Grand potential of free fermions on the bow-tie lattice with two types of bond at T = 1/2

The infinite bow-tie lattice has sites A and B in each cell (r₁,r₂). With a bare letter meaning cell 0, the bonds of type 1 are the translates of A–B, A–B(−1,0), A–B(0,−1) and A–B(−1,−1); those of type 2 are the translates of A–A(1,0). Spinless fermions hop with the one-particle matrix h, whose elements are −2 on type 1 and −1 on type 2, with site energies 0 on A and 2 on B measured from the chemical potential. With Boltzmann's constant 1, bound W = 1/2 − T ln 2 − Ω, where Ω is the grand potential per site.

Bounds are rounded outwards (lower ones down, upper ones up), and the gaps between them come from the printed numbers.

Over h's eigenvalues ε, Ω = ⟨ε⟩/2 − T⟨ln 2cosh(ε/2T)⟩. So W is the mean of g(x) = (1/2) ln cosh(√x) over the spectrum of x = h². As a sum of T ln(1 + x/ν²) over Matsubara frequencies ν, g has derivatives of alternating sign. The largest absolute row sum of h is 10, so x ≤ 100.

Summing the squares in a row of hᵏ gives the diagonal of h²ᵏ.
At A, h²: 4×2² + 2×1² = 18; h⁴: 18² + 4×8² + 4×4² + 8×2² + 2×1² = 678; h⁶: 4×80² + 4×24² + 4×22² + 2×19² + 2×16² + 12×8² + 4×2² + 2×1² = 31860.
At B, h²: 5×2² = 20; h⁴: 20² + 4×8² + 4×4² + 8×2² = 752; h⁶: 4×80² + 56² + 6×24² + 4×22² + 2×16² + 10×8² + 4×4² + 4×2² = 35360; h⁸: 752² + 2×464² + 2×440² + 4×284² + 4×106² + 2×96² + 2×80² + 4×64² + 4×58² + 4×56² + 4×46² + 4×32² + 12×16² + 2×8² + 4×4² + 4×2² = 1840320.

For k = 0, 1, …, the moments mₖ = ⟨xᵏ⟩ begin 1, 19, 715, 33610, 1747875, 96247774, 5499417934, 322467571956. The means of (100 − x)xᵏ begin 81, 1185, 37890, 1613125, 78539726, 4125359466.

A Gauss, Radau or Lobatto rule replaces the spectrum by a few weighted nodes with the same moments up to order K, fixing none, one or both ends of x's range as nodes. The others are the roots of a polynomial that is orthogonal under the weight which vanishes at those ends. The rule integrates a Hermite interpolant of g, whose remainder has one sign, so rules with a node at 0 give lower bounds and the others upper bounds.
K = 1: Lobatto gives (81/100) g(0) + (19/100) g(100), so W ≥ 0.884.
   Gauss gives g(19), so W ≤ 1.833.
K = 2: Radau gives (354/715) g(0) + (361/715) g(715/19), so W ≥ 1.373.
   Radau gives 0.9488 g(395/27) + (118/2305) g(100) ≈ 1.4859 + 0.2382, so W ≤ 1.725.
K = 3: Lobatto gives 0.4394 g(0) + 0.5448 g(2526/79) + 0.01580 g(100) ≈ 0 + 1.3515 + 0.0735, so W ≥ 1.425.
   Gauss, from the roots of 118x² − 6675x + 42455, gives 0.7212 g(7.303) + 0.2788 g(49.26) ≈ 0.726 + 0.882, so W ≤ 1.608.
K = 4: Radau, from the roots of 25473x² − 1835695x + 24019705, gives 0.3062 g(0) + 0.5060 g(17.18) + 0.18778 g(54.883) ≈ 0 + 0.873 + 0.630, so W ≥ 1.503.
   Radau, from the roots of 110991x² − 5717565x + 31726735, gives 0.6799 g(6.326) + 0.3158 g(45.19) + 0.004302 g(100) ≈ 0.622 + 0.952 + 0.020, so W ≤ 1.594.

Gaps are relative to the last row's midpoint, W ≈ 1.55, and some odd K are skipped.
K | W ≥ | W ≤ | gap/W
5 | 1.515 | 1.569 | 3.5%
6 | 1.535 | 1.565 | 1.9%
7 | 1.538 | 1.558 | 1.3%
8 | 1.545 | 1.556 | 0.71%
10 | 1.5479 | 1.5522 | 0.28%
12 | 1.5490 | 1.5507 | 0.11%
14 | 1.54943 | 1.55011 | 0.044%
16 | 1.54959 | 1.54988 | 0.019%
18 | 1.54967 | 1.54979 | 0.0077%
20 | 1.549703 | 1.549753 | 0.0032%
These rules and 20 exact moments took 0.2 s. The high-temperature series begins 19/4 − 715/24 + 3361/9 − 1980925/336 ≈ −5547, with growing terms. Over a range of T, K = 8 gives:
T | W ≥ | W ≤
2 | 0.912262 | 0.912267
1 | 1.28260 | 1.28338
1/2 | 1.545 | 1.556
1/4 | 1.690 | 1.721
1/8 | 1.763 | 1.807

Now reverse the hopping's sign on the A–B(−1,−1) bonds.
At A, h²: 4×2² + 2×1² = 18; h⁴: 18² + 2×6² + 4×4² + 6×2² + 2×1² = 486; h⁶: 2×56² + 2×48² + 2×35² + 32² + 2×10² + 16×8² + 6×2² + 2×1² = 15604.
At B, h²: 5×2² = 20; h⁴: 20² + 2×6² + 4×4² + 6×2² = 560; h⁶: 72² + 2×56² + 2×48² + 6×16² + 2×10² + 8×8² + 4×4² + 6×2² = 18400.
The moments become 1, 19, 523, 17002, 610979, 23442494, …, first differing at m₂. With the same K for both models, it takes K = 4 to prove that this lowers Ω, by W ≥ 1.661 against the old bound, W ≤ 1.594.